One electron on the bare nuclei of CH₄ClFSi (SMILES FC([SiH3])Cl)

The 8 nuclei of CH₄ClFSi are fixed by this idealized Z-matrix, in bohr and degrees:
F1
C2 F1 2.55
Si3 C2 3.45 F1 110
Cl4 C2 3.35 F1 109 Si3 120
H5 C2 2.05 F1 108 Si3 −125
H6 Si3 2.8 C2 111 F1 −60
H7 Si3 2.8 C2 113 F1 60
H8 Si3 2.8 C2 112 F1 180
One nonrelativistic electron in ℝ³ has H = −½Δ − Σ Zᵢ/rᵢ in atomic units. We enclose the deepest levels of this ion, CH₄ClFSi⁴⁹⁺.

Bounds are rounded outwards (lower ones down, upper ones up). Percentages come from the printed numbers.

Near a nucleus Z, the other 7 attract by Φ + U₁ + U₂ + …, where the multipole Uₗ has the angular mean square (Mₗrˡ)²/(2l+1), so M₁ is the field. Its 1s level should be near e = −Z²/2 − Φ. Distances are shown rounded, but all sums use them unrounded.
F1: Φ = 6/2.55 + 14/4.94 + 17/4.83 + 1/3.73 + 1/5.89 + 1/5.96 + 1/7.33 ≈ 9.450, so e ≈ −49.950. The fields, 0.92 from C2, 0.73 from Cl4, 0.57 from Si3, 0.072 from H5 and 3 more, combine to M₁ = 2.05; M₂ = 0.482 and M₃ = 0.142.
Si3: Φ = 9/4.94 + 6/3.45 + 17/5.55 + 1/4.68 + 3×1/2.8 ≈ 7.908, so e ≈ −105.908. The fields, 0.55 from Cl4, 0.50 from C2, 0.37 from F1, 0.13 from H6 and 3 more, combine to M₁ = 1.21; M₂ = 0.224 and M₃ = 0.079.
Cl4: Φ = 9/4.83 + 6/3.35 + 14/5.55 + 1/4.39 + 1/8.02 + 1/6.36 + 1/6.33 ≈ 6.846, so e ≈ −151.346. The fields, 0.53 from C2, 0.45 from Si3, 0.39 from F1, 0.052 from H5 and 3 more, combine to M₁ = 1.35; M₂ = 0.267 and M₃ = 0.057.

Cutting space into disjoint balls and their exterior, with Neumann conditions, lowers every level. For a nucleus alone in a ball of radius d, the slopes of hydrogen's regular s and p solutions at Zd give floors, in units of Z²: Cl (d = 0.9) has its first two levels above −0.501×289 and −0.126×289; Si (d = 1) has its first two levels above −0.501×196 and −0.127×196; F (d = 1.1) has its first two levels above −0.501×81 and −0.142×81; C (d = 0.7) has no level under −0.522×36; H (d = 0.6) has no level under −2.557. In Cl4's ball the others attract by at most Σ Z/(distance − 0.9) ≈ 9/3.93 + 6/2.45 + 14/4.65 + 1/3.49 + 1/7.12 + 1/5.46 + 1/5.43, which rounds up to 8.6. The exterior's potential is harmonic, so it is lowest on some ball's surface. For each ball, here are that attraction, the floors under its first two levels, and the floor under the potential on its surface.
ball | others | first | second | surface
F1 | 13.3 | −53.9 | −24.9 | −21.5
C2 | 17.8 | −36.6 | – | −26.4
Si3 | 10.5 | −108.7 | −35.4 | −24.5
Cl4 | 8.6 | −153.4 | −45.1 | −27.5
H5 (the worst H) | 15.5 | −18.1 | – | −17.2
So at most 3 levels lie under ρ = −45.1, set by Cl4's second level, and the ground energy is at least −153.4, against −1250 for the united atom. The balls tried give no ρ a full hartree above the 1s levels of C, so those aren't enclosed.

With that count, Temple's lower bound lies about σ²/(−45.1 − e) under the energy of a trial function with variance σ². A plain 1s has σ² ≈ M₁²/Z² + 9M₂²/2Z⁴ + 45M₃²/Z⁶. The factor 1 + Σ Uₗ(1/(lZ²) + r/((l+1)Z)), over l ≤ L, cancels those multipoles and gains about 9M₁²/4Z⁴ + 15M₂²/2Z⁶ + 525M₃²/8Z⁸.
F1: σ² ≈ 2.05²/81 + 0.482²/1458 + 0.142²/11810 ≈ 0.052, and with every remainder bounded it is at most 0.053, costing 0.053/4.85 = 0.011. Polarizing gains 0.0014 + 3.3×10⁻⁶ + 3.1×10⁻⁸, and leaves σ² ≤ 0.00025, 1.9×10⁻⁵, 1.6×10⁻⁵ for L = 1, 2, 3.
Si3: σ² ≈ 1.21²/196 + 0.224²/8537 + 0.079²/167323 ≈ 0.0075, and with every remainder bounded it is at most 0.0075, costing 0.0075/60.8 = 0.00012. Polarizing gains 8.6×10⁻⁵ + 5.0×10⁻⁸ + 2.8×10⁻¹⁰, and leaves σ² ≤ 6.7×10⁻⁶, 9.4×10⁻⁸, 5.3×10⁻⁸ for L = 1, 2, 3.
Cl4: σ² ≈ 1.35²/289 + 0.267²/18560 + 0.057²/536390 ≈ 0.0063, and with every remainder bounded it is at most 0.0064, costing 0.0064/106 = 6.0×10⁻⁵. Polarizing gains 4.9×10⁻⁵ + 2.2×10⁻⁸ + 3.1×10⁻¹¹, and leaves σ² ≤ 4.2×10⁻⁶, 2.5×10⁻⁸, 1.8×10⁻⁸ for L = 1, 2, 3.

Lehmann's method treats the 3 functions together: if (H−λ)(H−ρ) is negative on the span of m of them, m levels lie between λ and ρ. Terms between sites are bounded by Cauchy–Schwarz. This and Ritz's upper bounds take 0.4 s of interval arithmetic. The table has each level's enclosure without polarization, its widths before rounding as L grows, and the best enclosure.
level | near | L=0 | widths at L=1, 2, 3 | best | width/Φ
1 | Cl4 | [−151.345608, −151.345548] | 4×10⁻⁸, 2×10⁻¹⁰, 2×10⁻¹⁰ | [−151.345597252, −151.345597251] | 1×10⁻⁸%
2 | Si3 | [−105.90791, −105.90777] | 1×10⁻⁷, 1×10⁻⁹, 8×10⁻¹⁰ | [−105.907863945, −105.907863943] | 3×10⁻⁸%
3 | F1 | [−49.962, −49.950] | 5×10⁻⁵, 3×10⁻⁶, 3×10⁻⁶ | [−49.951904, −49.951900] | 4×10⁻⁵%

To more digits F1's e is in [−49.9504473, −49.9504472], so level 3 lies between 0.00145 and 0.00146 below it. The balls' −153.4 was 1.4% too low.